Consistent marginals for a spin-½ Heisenberg strip with three sites, two triangles and five hexagons per cell

Each cell n ∈ ℤ has spins aₙ, bₙ and cₙ of length ½ (ħ = 1), and

H = Σₙ [aₙ·bₙ + aₙ·aₙ₊₁ + bₙ·bₙ₊₁ + aₙ·bₙ₊₁ + bₙ·cₙ₊₁ + cₙ·aₙ₊₂].

Bound the ground-state energy per cell, e, by requiring a cluster's density matrix to look translation invariant.

Gaps and percentages come from the printed, rounded numbers.

On the consecutive sites c₁, a₂, b₂, c₂, a₃, b₃, c₃ (written c₁…c₃), sharing each term equally among its copies gives

K = (1/2) (a₂·b₂ + a₃·b₃) + a₂·a₃ + b₂·b₃ + a₂·b₃ + b₂·c₃ + c₁·a₃,

whose translates add up to H. The sectors of K begin at −2.33871 for total spin ½ (14 multiplets), −1.961 for 3/2 (14), −0.411 for 5/2 (6) and 1.5 for 7/2 (1). The lowest is a root of 8λ⁴ + 28λ³ + 18λ² − 10λ − 3. So e ≥ −2.3388 (bounds are verified and rounded outwards). Averaged over translations, the true state has the same reduced density matrix (marginal) on c₁…c₂ and c₂…c₃, and minimizing ⟨K⟩ under that condition raises the bound to −2.2940. To see what matters, each row below requires one more operator to have the same mean on all its copies in the cluster. Each was picked for its gain and simplicity, from up to 13 tried at that step.

operator | copies' means in the previous optimal density matrix | e ≥ | part of the full gain so far
bₙ·cₙ | 0.00, 0.15 | −2.3160 | 51%
cₙ·aₙ₊₁ | 0.14, −0.01 | −2.2941 | 99.8%

The multipliers of these conditions add terms that cancel between translates. Rounded, they give the certificate

K′ = 0.5 a₂·b₂ + 0.5 a₃·b₃ + a₂·a₃ + b₂·b₃ + a₂·b₃ + b₂·c₃ + c₁·a₃ − 0.25 b₂·c₂ + 0.25 b₃·c₃ + 0.25 c₁·a₂ − 0.25 c₂·a₃.

The sectors of K′ begin at −2.29453 for total spin ½, −1.817 for 3/2, −0.451 for 5/2 and 1.5 for 7/2. So e ≥ −2.2946. The last row's −2.2941 uses the multipliers before rounding, and the full −2.2940 uses all the conditions, in separate certificates.

Matrix-product states of bond dimension χ give e ≤ −1.202 (χ = 2), −1.422 (χ = 4), −1.565 (χ = 8), −1.590 (χ = 16) and −1.610 (χ = 32). The best product state found has −1.062, so the correlation energy is about 0.548. The table's three lower bounds impose no condition, equal means for the terms of H, and equal marginals. The gap from the third to −1.610 is given relative to the correlation energy.

best cluster tried of each length | states | no condition | terms of H | marginals | gap | time
c₁…c₃ | 128 | −2.3388 | −2.3388 | −2.2940 | 125% | 0.04 s
a₁…b₃ | 256 | −2.457 | −2.332 | −2.291 | 124% | 0.1 s
a₁…c₃ | 512 | −2.214 | −1.988 | −1.907 | 54% | 0.2 s
a₁…a₄ | 1024 | −1.934 | −1.839 | −1.764 | 28% | 0.3 s
a₁…b₄ | 2048 | −1.970 | −1.768 | −1.710 | 18% | 1 s
b₁…a₅ | 4096 | −1.890 | −1.773 | −1.694 | 15% | 8 s

Hence −1.694 ≤ e ≤ −1.610. The lower bound comes from the marginals on b₁…a₅, by a separate certificate that is not printed. On b₁…a₅, operators outside H close 48% of the gap left at −1.773.

uncertified mean | optimum on 7 spins | on 12 | trial state
aₙ·bₙ | 0.076 | −0.023 | −0.163
aₙ·aₙ₊₁ | −0.092 | −0.273 | −0.297
bₙ·bₙ₊₁ | −0.092 | −0.273 | −0.297
aₙ·bₙ₊₁ | −0.729 | −0.206 | 0.018
bₙ·cₙ₊₁ | −0.729 | −0.459 | −0.436
cₙ·aₙ₊₂ | −0.729 | −0.459 | −0.436
bₙ·cₙ | 0.080 | 0.150 | 0.178
cₙ·aₙ₊₁ | 0.080 | 0.150 | 0.178

The optimum has entropy 1.00 bits on c₁…c₃ but 3.89 on c₁…c₂, a drop that no translation-invariant state can have. On b₁…a₅ the drop is 0.68 bits.